Raising a lower bound a few operators at a time: one B–C π bond and one C–H σ bond of the molecule B=CCN

The molecule C₂H₆BN (SMILES B=CCN, with its heavy atoms numbered from the left). Bond lengths in Å: B–C2 1.38; C2–H6 1.09. We keep 4 electrons in 4 localized RHF/6-31G orbitals, and freeze the other 26. Filled in the mean field: 1 = σ(C2–H6), 2 = π(B–C2). Empty: 3 = π*(B–C2), 4 = σ*(C2–H6).

Let a_p and b_p remove an up and a down electron from orbital p, and E_pq = a_p†a_q + b_p†b_q. Then H = Σ h_pq E_pq + ½ Σ (pq|rs) (E_pq E_rs − δ_qr E_ps) is defined by these rounded integrals, with h_pq = h_qp and (pq|rs) = (qp|rs) = (rs|pq). Any others are set to zero. That can drop small repulsion integrals. With that and the rounding, this H is only a model of the active space. Energies are in millihartree.
h11 = −2061, h22 = −1492, h33 = −1176, h44 = −1187, h12 = 1, h13 = −1, h14 = −140, h23 = 259, h34 = 2
(11|11) = 665, (11|22) = 381, (11|33) = 374, (11|44) = 633, (22|22) = 427, (22|33) = 423, (22|44) = 381, (33|33) = 446, (33|44) = 376, (44|44) = 650
(12|12) = 21, (13|13) = 21, (14|14) = 157, (23|23) = 121, (24|24) = 14, (34|34) = 17
(11|23) = −116, (22|14) = 77, (22|23) = −46, (33|14) = 82, (33|23) = −23, (44|14) = −9, (44|23) = −121
(12|13) = −19, (12|24) = 14, (12|34) = −15, (13|24) = −14, (13|34) = 16, (14|23) = −41, (24|34) = −15

E₀ is the lowest energy of this finite-basis H for 4 electrons with total spin 0. ⟨H⟩ is linear in the moments γ_pq = ⟨E_pq⟩ and Γ(pq|rs) = ⟨E_pq E_rs⟩ − δ_qr γ_ps, the spin-free one- and two-electron reduced density matrices (RDMs). As H is real, we can take the state to be real, with γ_pq = γ_qp and Γ(pq|rs) = Γ(rs|pq) = Γ(qp|sr). Minimizing ⟨H⟩ over all values of the moments that meet a chosen set of necessary conditions is a semidefinite program, and gives a lower bound (the variational 2-RDM method, or bootstrap).

Our operators are the excitations E_pq, the triplet excitations M_pq = √6 b_p†a_q, the singlet pairs S_pq = b_q a_p + b_p a_q, the triplet pairs T_pq = √6 a_q a_p, the hole pairs S† and T†, and c_p = √2 a_p and c†. The square roots only clear fractions. Averaging a state over all directions of its spin leaves γ and Γ unchanged, so we always do so, for trial states too. Then γ and Γ determine the averages of our operators' products. Normal ordering gives
⟨E_pq†E_rs⟩ = δ_pr γ_qs + Γ(qp|rs)
⟨M_pq†M_rs⟩ = 3δ_pr γ_qs − Γ(qp|rs) − 2Γ(qs|rp)
⟨S_pq†S_rs⟩ = Γ(pr|qs) + Γ(ps|qr)
For holes, add 2δ_pq w_rs + 2δ_rs w_pq − δ_ps w_rq − δ_rq w_ps to each Γ(pq|rs), where w = δ − γ.

The N-representability conditions that we impose are:
- Sum rules, two for the number of electrons and one for the total spin: Σ γ_pp = 4, Σ_r Γ(pq|rr) = 3γ_pq and Σ_r Γ(pr|rq) = 0.
- Box bounds: 0 ≤ γ_pp ≤ 2, 0 ≤ Γ(pp|qq) ≤ 4, and any other γ is within ±1 and Γ within ±2.
- ⟨A†A⟩ ≥ 0 for each single operator A above.
- The square O†O has ⟨O†O⟩ ≥ 0 for every real combination O of the operators in a chosen basis, so that their moment matrix ⟨A†B⟩ is positive semidefinite. It has a block for each type of operator, and the constant 1 counts as type E. Complete blocks give the P (S, T), Q (S†, T†) and G (E, M) conditions.

This H is small enough to diagonalize, so we do that first. To make a trial state, we take the main kets of the exact lowest state, and optimize and round their amplitudes. This trial state, which we don't normalize, gives an upper bound. In its kets, pq creates the singlet pair a_p†b_q† + a_q†b_p†, and pp creates a_p†b_p†.
ψ = 100|11 22⟩ − 18|11 33⟩ − 9|22 44⟩ − 2|12 34⟩ + 2|33 44⟩ + |14 23⟩
Its energy is U ≈ −4571.268, and its correlation energy, counted from its first ket, is 39. The orbitals hold 1.98, 1.93, 0.07 and 0.02 electrons. By the gap we mean U minus the lower bound, and by a gain or loss a rise or fall of the lower bound. We also solve with complete blocks beforehand, and use that bound and E₀ to judge our progress and decide when to stop.

We start with the operators that come nearest to annihilating ψ, those whose ⟨A†A⟩ in ψ is under 0.7 times its average over all states with this number and spin:
Block E: all but the constant, E11, E22, E31, E32, E41 and E42
Block M: all but M31, M32, M41 and M42
Block S: all but S11, S12 and S22
Block S†: all but S33†, S34† and S44†
Block T: all but T12
Block T†: all but T34†
Block c: c3, c4
Block c†: c1†, c2†
The bound is then −5380.

At each step we look for single operators or small groups that would rule out the current minimizer, and shortlist them, mainly by cheap estimates that use ψ. We try each candidate by solving again, and keep the one that raises the bound most per operator. Those that we show or work through are picked afterwards: the winner, and a sample that favours large gains and violations. Choices are made before rounding, and ties or very near ties are broken arbitrarily. Gains, losses and computed bounds follow from the rounded gaps, so a very small gain or loss shows as zero. Moments, matrix entries, weights and other diagnostics are each rounded from unrounded values, so they can disagree in the last digits, or show as zero when small. Numbers are computed in floating point unless they are called proved. Proved bounds are rounded outwards, and the windows between them come from the printed numbers, as do percentages. By the minimizer we mean the optimal moments, taken near their analytic centre if they aren't unique.

The dual solution is a certificate: it writes ⟨H⟩ as the bound plus nonnegative terms, such as weighted squares. A term's slack is its value in ψ, so the slacks add up to the gap and show where the bound, or ψ, falls short. In a tight certificate, an operator's square can therefore have a large weight only if the operator nearly annihilates ψ. A certificate's split into squares isn't unique, so squares that we quote in different places can come from different splits.

Step 1. The gap is 809. We try 23 candidates, and show 13.
Slack in each block or other part of the certificate, leaving out any that rounds to zero: box bounds 775, single operators 13, E 4, M 5, S 4, S† 4, T 2, T† 2.
(a) The minimizer has Γ(14|14) = −2 (−0.18 in ψ; coefficient 157 in ⟨H⟩, counting every term with this moment), γ11 = 2, γ44 = 0 and Γ(14|41) = 0. For O = E14 + 0.6 E41,
⟨O†O⟩ = [γ44 + Γ(14|41)] + 0.36[γ11 + Γ(14|41)] + 1.2Γ(14|14) = 0.00 + 0.72 − 2.40 = −1.68, against 0.52 in ψ.
Adding E41 would constrain Γ(14|14), Γ(14|23) and γ13, whose box-bound terms have slack 286 + 158 + 1 = 445. It gains 443.
(b) The minimizer has Γ(13|13) = −2 (0.00 in ψ; coefficient 21 in ⟨H⟩) and Γ(14|23) = 2 (0.08 in ψ; coefficient −82 in ⟨H⟩). For A = M13, B = M24 and C = M31,
⟨A†A⟩ = 3γ33 − 2Γ(11|33) − Γ(13|31) = 0
⟨A†B⟩ = −2Γ(12|43) − Γ(13|42) = 0, ⟨B†B⟩ = 3γ44 − 2Γ(22|44) − Γ(24|42) = 0
⟨A†C⟩ = −3Γ(13|13) = 6, ⟨B†C⟩ = −Γ(13|24) − 2Γ(14|23) = −6, ⟨C†C⟩ = 3γ11 − 2Γ(11|33) − Γ(13|31) = 6
So O = A − B − C has ⟨O†O⟩ = −18, against 5.4 in ψ.
Adding M31 would constrain Γ(14|23), Γ(13|24), Γ(13|13), γ13 and Γ(13|22), whose box-bound terms have slack 158 + 55 + 42 + 1 + 1 = 257. It gains 228.
(c) The minimizer has Γ(11|44) = 0. For O = M14 − 0.6 M41,
⟨O†O⟩ = [3γ44 − 2Γ(11|44) − Γ(14|41)] + 0.36[3γ11 − 2Γ(11|44) − Γ(14|41)] + 3.6Γ(14|14) = 0.00 + 2.16 − 7.20 = −5.04, against 1.5 in ψ.
Adding M41 would constrain Γ(14|14), Γ(14|23), Γ(13|24) and γ13, whose box-bound terms have slack 286 + 158 + 55 + 1 = 500. It gains 379.
Gains from other candidates: E22, E31 and E42 → 127; E31 → 98; E32 → 369; E42 → 83; M32 → 304; S11 → 341; S33† → 263; S44† → 325; T12 → 2; T34† → 2.
We keep E41, which moves an electron from σ(C2–H6) to σ*(C2–H6).

In tables, O combines the new operators, and perhaps some already in the basis, so that its square has a negative average at the minimizer.

Step 2. The gap is 366. We try 19 candidates, and show 10.
Terms with most slack, taking at most one from each block: 121(2 + Γ(23|23)) has 200; 28(2 − Γ(13|24)) has 55; 21(2 + Γ(13|13)) has 42.
The off-diagonal moments that lower the minimizer's energy most, relative to ψ, are Γ(23|23) = −2 (−0.35 in ψ; coefficient 121 in ⟨H⟩), Γ(13|24) = 2 (0.02 in ψ; coefficient −28 in ⟨H⟩), Γ(13|13) = −2 (0.00 in ψ; coefficient 21 in ⟨H⟩) and Γ(24|24) = −2 (0.00 in ψ; coefficient 14 in ⟨H⟩).
The minimizer has Γ(24|24) = −2 (0.00 in ψ; coefficient 14 in ⟨H⟩), γ22 = 1.97, γ44 = 0.02, Γ(22|44) = 0.04 and Γ(24|42) = −0.02. For O = M24 − 0.6 M42,
⟨O†O⟩ = [3γ44 − 2Γ(22|44) − Γ(24|42)] + 0.36[3γ22 − 2Γ(22|44) − Γ(24|42)] + 3.6Γ(24|24) = 0.00 + 2.11 − 7.20 = −5.09, against 2.1 in ψ.
Adding M42 would constrain Γ(13|24) and Γ(24|24), whose box-bound terms have slack 55 + 28 = 83. It gains 84.
Other candidates:
add | O | ⟨O†O⟩ | in ψ | gain
E31, E42 | E13 + 0.5 E31 − 0.5 E42 | −3.0 | 0.94 | 123
E32 | E23 + 0.6 E32 | −1.6 | 0.34 | 214
M31 | M13 − 0.6 M31 | −5.1 | 2.1 | 98
M32 | M23 − 0.6 M32 | −5.1 | 1.0 | 254
M41 | M23 + 0.5 M41 | −2.9 | 1.6 | 55
S22 | S44 + 0.6 S22 | −3.4 | 1.4 | 224
S33† | S11† + 0.6 S33† | −3.4 | 1.4 | 237
T12 | T34 − 0.3 T12 | −0.46 | 0.56 | 36
T34† | T12† − 0.3 T34† | −0.46 | 0.56 | 36
We keep M32, which moves an electron from π(B–C2) to π*(B–C2) and flips its spin. To see why M23 and M32 go together, note that M23|11 33⟩ = −M32|11 22⟩. These kets have amplitudes −18 and 100 in ψ, so they cancel in M23 − 0.18 M32. Its square averages to 0.0025 in ψ, against 0.19 for M23 alone. The new certificate has M32 in the square of M23 − 0.35 M14 − 0.31 M32 + …, with weight 65, and its cross terms with M32 supply all of the coefficient 121 of Γ(23|23) in ⟨H⟩.

Step 3. The gap is 112.3. We try 17 candidates, and show 8.
Slack by part: box bounds 70, E 27, M 10, S 2, S† 3.
(a) The minimizer has Γ(24|24) = −2 (0.00 in ψ; coefficient 14 in ⟨H⟩). For A = M24 and B = M42,
⟨A†A⟩ = 3γ44 − 2Γ(22|44) − Γ(24|42) = 0
⟨A†B⟩ = −3Γ(24|24) = 6, ⟨B†B⟩ = 3γ22 − 2Γ(22|44) − Γ(24|42) = 5.45
So O = A − 0.6B has ⟨O†O⟩ = −5.2, against 2.1 in ψ.
Adding M42 would constrain Γ(24|24), whose box-bound term has slack 28. It gains 37.8.
(b) The minimizer has Γ(13|13) = −2 (0.00 in ψ; coefficient 21 in ⟨H⟩), γ11 = 1.95, γ33 = 0.13 and Γ(13|31) = −0.13. For O = E13 + 0.6 E31,
⟨O†O⟩ = [γ33 + Γ(13|31)] + 0.36[γ11 + Γ(13|31)] + 1.2Γ(13|13) = 0.00 + 0.66 − 2.40 = −1.74, against 0.69 in ψ.
Adding E31 would constrain Γ(13|13), whose box-bound term has slack 42. It gains 40.7.
(c) The minimizer has Γ(11|33) = 0.26. For O = M13 − 0.6 M31,
⟨O†O⟩ = [3γ33 − 2Γ(11|33) − Γ(13|31)] + 0.36[3γ11 − 2Γ(11|33) − Γ(13|31)] + 3.6Γ(13|13) = 0.00 + 1.97 − 7.20 = −5.23, against 2.1 in ψ.
Adding M31 would constrain Γ(13|13), whose box-bound term has slack 42. It gains 52.0.
Gains from other candidates: M41 → 8.8; S11 → 45.1; S22 → 31.8; S33† → 45.3; S34† → 6.7.
We keep M31, which moves an electron from σ(C2–H6) to π*(B–C2) and flips its spin. The new certificate has M31 in the square of M24 − 0.32 M13 + 0.22 M34 + 0.13 M31 + …, with weight 84, and its cross terms with M31 supply all of the coefficient 21 of Γ(13|13) in ⟨H⟩.

Step 4. The gap is 60.3. We try 16 candidates, and show 7.
(a) The minimizer has Γ(24|24) = −2 (0.00 in ψ; coefficient 14 in ⟨H⟩), γ22 = 1.90, γ44 = 0.04, Γ(22|22) = 1.90 and Γ(44|44) = 0.00. For O = S22† + 0.6 S44†,
⟨O†O⟩ = [4 − 4γ22 + 2Γ(22|22)] + 0.36[4 − 4γ44 + 2Γ(44|44)] + 2.4Γ(24|24) = 0.20 + 1.38 − 4.80 = −3.22, against 1.6 in ψ.
Adding S44† would constrain Γ(24|24), whose box-bound term has slack 28. It gains 37.4.
(b) For O = S44 + 0.6 S22,
⟨O†O⟩ = 2Γ(44|44) + 0.72Γ(22|22) + 2.4Γ(24|24) = 0.00 + 1.37 − 4.80 = −3.43, against 1.4 in ψ.
Adding S22 would constrain Γ(24|24), whose box-bound term has slack 28. It gains 28.5.
(c) The minimizer has Γ(14|23) = 0.33 (0.08 in ψ; coefficient −82 in ⟨H⟩) and Γ(14|14) = −0.38 (−0.18 in ψ; coefficient 157 in ⟨H⟩). For A = E14, B = E23, C = E32 and D = E41,
⟨A†A⟩ = γ44 + Γ(14|41) = 0.07
⟨A†B⟩ = Γ(14|32) = −0.053, ⟨B†B⟩ = γ33 + Γ(23|32) = 0.10
⟨A†C⟩ = Γ(14|23) = 0.33, ⟨B†C⟩ = Γ(23|23) = −0.42, ⟨C†C⟩ = γ22 + Γ(23|32) = 1.91
⟨A†D⟩ = Γ(14|14) = −0.38, ⟨B†D⟩ = Γ(14|23) = 0.33, ⟨C†D⟩ = Γ(14|32) = −0.05, ⟨D†D⟩ = γ11 + Γ(14|41) = 1.99
So O = A − B − 0.4C + 0.3D has ⟨O†O⟩ = −0.25, against 0.12 in ψ.
Adding E32 gains 10.4.
Gains from other candidates: E42 → 26.6; M41 → 7.5; M42 → 29.5; S11 → 8.7.
We keep S44†, which puts a singlet pair into σ*(C2–H6). Note that S11†|22 44⟩ = S44†|11 22⟩. These kets have amplitudes −9 and 100 in ψ, so they cancel in S11† + 0.09 S44†. Its square averages to 0.00006 in ψ, against 0.033 for S11† alone. The new certificate has S44† in the square of S11† + 0.17 S22† − 0.16 S14† + 0.14 S44† + …, with weight 157, and its cross terms with S44† supply all of the coefficient 14 of Γ(24|24) in ⟨H⟩.

Step 5. The gap is 22.86. We try 15 candidates, and show 6.
add | O | ⟨O†O⟩ | in ψ | gain
E32 | E14 − E23 − 0.4 E32 + 0.3 E41 | −0.32 | 0.12 | 10.42
M41 | M14 − M23 + 0.25 M32 − 0.1 M41 | −0.042 | 0.015 | 0.58
M42 | M24 + 0.1 M31 − 0.1 M42 | −0.092 | 0.087 | 2.71
S11 | S44 − 0.8 S14 + 0.1 S11 | −0.027 | 0.0024 | 0.96
S22 | S44 + 0.9 S33 + 0.3 S22 | −0.25 | 0.11 | 1.74
S33† | S22† + 0.2 S33† + 0.1 S44† | −0.059 | 0.041 | 2.00
We keep E32, which moves an electron from π(B–C2) to π*(B–C2). Note that E23|11 33⟩ = E32|11 22⟩. These kets have amplitudes −18 and 100 in ψ, so they cancel in E23 + 0.18 E32. Its square averages to 0.0032 in ψ, against 0.066 for E23 alone. The new certificate has E32 in the square of E14 − 0.3 E23 − 0.28 E44 − 0.09 E32 + …, with weight 196, and its cross terms with E32 supply −36 of the coefficient −82 of Γ(14|23) in ⟨H⟩.

Step 6. The gap is 12.44. We try 15 candidates, and show 6.
Slack by part: E 2.8, M 6.1, S 0.9, S† 2.4, T 0.1, T† 0.1.
Terms with most slack: the square of M34 + 0.43 M24 − 0.19 M13 − 0.11 M43 + … with weight 50 has 2.5; the square of S11† + 0.14 S44† + 0.14 S22† − 0.09 S23† + … with weight 181 has 2.2.
(a) The minimizer has Γ(13|24) = 0.20 (0.02 in ψ; coefficient −28 in ⟨H⟩). For A = M14, B = M23, C = M32 and D = M41,
⟨A†A⟩ = 3γ44 − 2Γ(11|44) − Γ(14|41) = 0.09
⟨A†B⟩ = −2Γ(12|34) − Γ(14|32) = −0.072, ⟨B†B⟩ = 3γ33 − 2Γ(22|33) − Γ(23|32) = 0.23
⟨A†C⟩ = −2Γ(13|24) − Γ(14|23) = −0.45, ⟨B†C⟩ = −3Γ(23|23) = 1.14, ⟨C†C⟩ = 3γ22 − 2Γ(22|33) − Γ(23|32) = 5.76
⟨A†D⟩ = −3Γ(14|14) = 0.74, ⟨B†D⟩ = −2Γ(13|24) − Γ(14|23) = −0.45, ⟨C†D⟩ = −2Γ(12|34) − Γ(14|32) = −0.07, ⟨D†D⟩ = 3γ11 − 2Γ(11|44) − Γ(14|41) = 5.89
So O = A − 0.9B + 0.3C − 0.2D has ⟨O†O⟩ = −0.18, against 0.13 in ψ.
Adding M41 gains 2.52.
(b) The minimizer has Γ(14|14) = −0.25 (−0.18 in ψ; coefficient 157 in ⟨H⟩), Γ(44|44) = 0.008 (0.016 in ψ) and Γ(11|11) = 1.96. For O = S44 + 0.1 S11,
⟨O†O⟩ = 2Γ(44|44) + 0.02Γ(11|11) + 0.4Γ(14|14) = 0.016 + 0.039 − 0.100 = −0.045, against 0.0004 in ψ.
Adding S11 gains 4.98.
Gains from other candidates: E31 and E42 → 2.72; E42 → 1.62; S22 → 3.00; S33† → 1.71.
We keep S11, which takes a singlet pair from σ(C2–H6). Note that S44|22 44⟩ = S11|11 22⟩. These kets have amplitudes −9 and 100 in ψ, so they cancel in S44 + 0.09 S11. Its square averages to 0.00006 in ψ, against 0.033 for S44 alone. The new certificate has S11 in the square of S44 − 0.53 S14 + 0.14 S33 + 0.1 S11 + …, with weight 119, and its cross terms with S11 supply 48 of the coefficient 157 of Γ(14|14) in ⟨H⟩.

Step 7. The gap is 7.46. We try 13 candidates, and show 7.
Slack by part: E 2.0, M 2.7, S 0.5, S† 2.0, T 0.2, T† 0.1.
Terms with most slack: the square of E12 + 0.75 E34 − 0.53 E21 − 0.37 E43 + … with weight 88 has 1.7; the square of M23 − 0.52 M22 − 0.42 M33 − 0.33 M14 + … with weight 80 has 1.6.
Off the diagonal, the energy is lowered most by Γ(11|23) = 0.022 (0.000 in ψ; coefficient −232 in ⟨H⟩), Γ(24|24) = −0.25 (0.00 in ψ; coefficient 14 in ⟨H⟩) and Γ(23|23) = −0.377 (−0.348 in ψ; coefficient 121 in ⟨H⟩).
add | O | ⟨O†O⟩ | in ψ | gain
E42 | E24 + 0.1 E42 | −0.027 | 0.020 | 0.78
M41 | M14 − M23 + 0.2 M32 − 0.14 M41 | −0.082 | 0.0057 | 1.17
M42 | M24 − 0.1 M42 | −0.072 | 0.065 | 1.84
S12 | S34 − 0.1 S12 | −0.0077 | 0.0052 | 0.12
S22 | S44 + 0.9 S33 + 0.3 S22 | −0.23 | 0.11 | 1.90
S33† | S22† + 0.2 S33† + 0.1 S44† | −0.060 | 0.041 | 1.65
S34† | S12† − 0.1 S34† | −0.0075 | 0.0052 | 0.10
We keep S22, which takes a singlet pair from π(B–C2). Note that S33|11 33⟩ = S22|11 22⟩. These kets have amplitudes −18 and 100 in ψ, so they cancel in S33 + 0.18 S22. Its square averages to 0.0001 in ψ, against 0.13 for S33 alone. The new certificate has S22 in the square of S33 + 0.38 S44 + 0.29 S23 + 0.18 S22 + …, with weight 38, and its cross terms with S22 supply 28 of the coefficient 121 of Γ(23|23) in ⟨H⟩.

Step 8. The gap is 5.56. We try 13 candidates, and show 8.
Slack by part: E 1.7, M 2.3, S 0.9, S† 0.3, T 0.2, T† 0.2.
Terms with most slack: the square of M23 − 0.49 M22 − 0.41 M14 − 0.39 M33 + … with weight 65 has 1.5; the square of E34 + 0.73 E12 − 0.49 E43 − 0.47 E21 + … with weight 56 has 1.1.
add | O | ⟨O†O⟩ | in ψ | gain
E31 | E24 − 0.07 E31 | −0.0051 | 0.0076 | 0.42
E31, E42 | E13 − 0.1 E42 + 0.04 E31 | −0.0061 | 0.019 | 0.84
E42 | E13 − 0.07 E42 | −0.0051 | 0.0076 | 0.23
M41 | M14 − 0.9 M23 + 0.2 M32 − 0.2 M41 | −0.11 | 0.053 | 2.00
M42 | M13 − 0.7 M24 − 0.07 M31 + 0.05 M42 | −0.011 | 0.019 | 0.31
S12 | S34 − 0.1 S12 | −0.016 | 0.0052 | 1.03
S33† | S11† + 0.9 S22† + 0.2 S33† + 0.1 S44† | −0.060 | 0.0059 | 0.64
S34† | S12† − 0.1 S34† | −0.016 | 0.0052 | 0.68
We keep M41, which moves an electron from σ(C2–H6) to σ*(C2–H6) and flips its spin. The new certificate has M41 in the square of M23 − 0.91 M14 − 0.26 M22 + 0.11 M41 + …, with weight 24, and its cross terms with M41 supply −11 of the coefficient −28 of Γ(13|24) in ⟨H⟩.

Step 9. The gap is 3.56. We try 13 candidates.
Terms with most slack: the square of E34 + 0.5 E12 − 0.45 E21 − 0.34 E43 + … with weight 59 has 0.9; the square of S23 + 0.7 S33 − 0.53 S14 + 0.25 S44 + … with weight 83 has 0.5.
As a check, we then solve for each operator not yet in block E, with these gains: the constant → 0.00; E11 → 0.00; E22 → 0.00; E31 → 0.09; E42 → 0.02.
And for each not yet in block M: M42 → 0.14.
And for each not yet in block S: S12 → 0.10.
And for each not yet in block S†: S33† → 0.86; S34† → 0.00.
The same check in blocks T and T† gives only gains that round to zero.
The best of these is also the best of our candidates. We keep S33†, which puts a singlet pair into π*(B–C2).

Step 10. The gap is 2.703. We try 13 candidates, and show 7.
Slack by part: E 1.01, M 0.37, S 0.44, S† 0.30, T 0.29, T† 0.29.
add | O | ⟨O†O⟩ | in ψ | gain
1, E11 | E44 + 0.97 E11 − 1.95 | −0.0030 | 0.00012 | 0.579
E11 | E23 + 0.19 E32 − 0.1 E44 − 0.04 E41 − 0.01 E11 | −0.00034 | 0.0014 | 0.015
E11, E22 | E11 − E22 − E33 + E44 | −0.013 | 0 | 0.579
E31, E42 | E13 − 0.9 E24 − 0.7 E12 + 0.4 E43 + 0.03 E31 − 0.03 E42 | −0.0024 | 0.0091 | 0.061
M42 | M13 − 0.4 M33 − 0.3 M44 + 0.2 M24 + 0.04 M42 | −0.00051 | 0.0033 | 0.005
S12 | S34 − 0.07 S12 | −0.0028 | 0.0013 | 0.208
S34† | S12† − 0.07 S34† | −0.0026 | 0.0013 | 0.154
We keep the constant and E11. The sum E11 + E44 counts the electrons in σ(C2–H6) and σ*(C2–H6) together, and that number fluctuates much less than its parts: its variance is 0 in ψ, against 0.035 for E11 alone. The new certificate has E11 in the square of E44 + 0.98 E11 − 0.45 E23 − 1.95 + …, with weight 263.

With 11 operators added, the bound is −4573.392 and the gap is 2.124. We stop here, because little is left to gain in this way.

Gains from completing one block: E → 0.109; M → 0.056; S → 0.222; S† → 0.223; T → 0.001; T† → 0.001.
Completing every block, which gives all of P, Q and G, would leave a gap of 1.889. Adding the T1 and T2 conditions as well, ⟨O†O + OO†⟩ ≥ 0 for every cubic O, would leave 0.407.

To see which of the first 9 choices still matter, we take each out of the final basis in turn:
operators | gain when added | loss if removed now
E41 | 443 | 8.11
M32 | 254 | 6.57
M31 | 52.0 | 0.154
S44† | 37.4 | 0.344
E32 | 10.42 | 17.24
S11 | 4.98 | 0.396
S22 | 1.90 | 0.776
M41 | 2.00 | 2.47
S33† | 0.86 | 0.869

Every eigenstate is also stationary, with ⟨[H, E_pq]⟩ = 0, which is linear in the same moments.
This is what the most violated of these conditions would have gained at step 5, where the gap was 22.86 and our choice gained 10.42:
condition | value at the minimizer | gain
⟨[H, E13]⟩ = 0 | 1.3 | 0.01
⟨[H, E14]⟩ = 0 | −17 | 0.07
⟨[H, E23]⟩ = 0 | −4.1 | 0.02
⟨[H, E24]⟩ = 0 | −0.56 | 0.00
Imposing them for all p and q gains 0.15 at that step, 0.001 with the final basis, and 0.000 with complete blocks.

The sum-of-squares certificate for the conditions that we chose, rounded to rational numbers and verified in exact arithmetic, proves E₀ ≥ −4573.392. These are some of its main squares:
weight | operator | slack
391 | E14 − 0.12 E23 + 0.1 E41 + 0.11 + … | 0.05
262 | E44 + 0.98 E11 − 0.47 E23 − 1.95 + … | 0.06
121 | M14 − 0.31 M33 − 0.3 M22 − 0.09 M41 + … | 0.15
53 | E23 + 0.19 E32 + 0.04 E11 − 0.11 + … | 0.06
40 | M23 − 0.19 M32 − 0.05 M11 − 0.03 M33 + … | 0.04
21 | S33 + 0.49 S44 + 0.19 S22 + 0.07 S11 + … | 0.05
Since E14 puts an electron into the nearly full σ(C2–H6), it nearly annihilates ψ, and its square averages to only 0.019 there.

With the trial state, we have proved −4573.392 ≤ E₀ ≤ −4571.267, a window of 2.125, or 5.4% of ψ's correlation energy. Our earlier diagonalization gave E₀ ≈ −4571.668, so the lower bound is off by 1.724 and the upper by 0.401.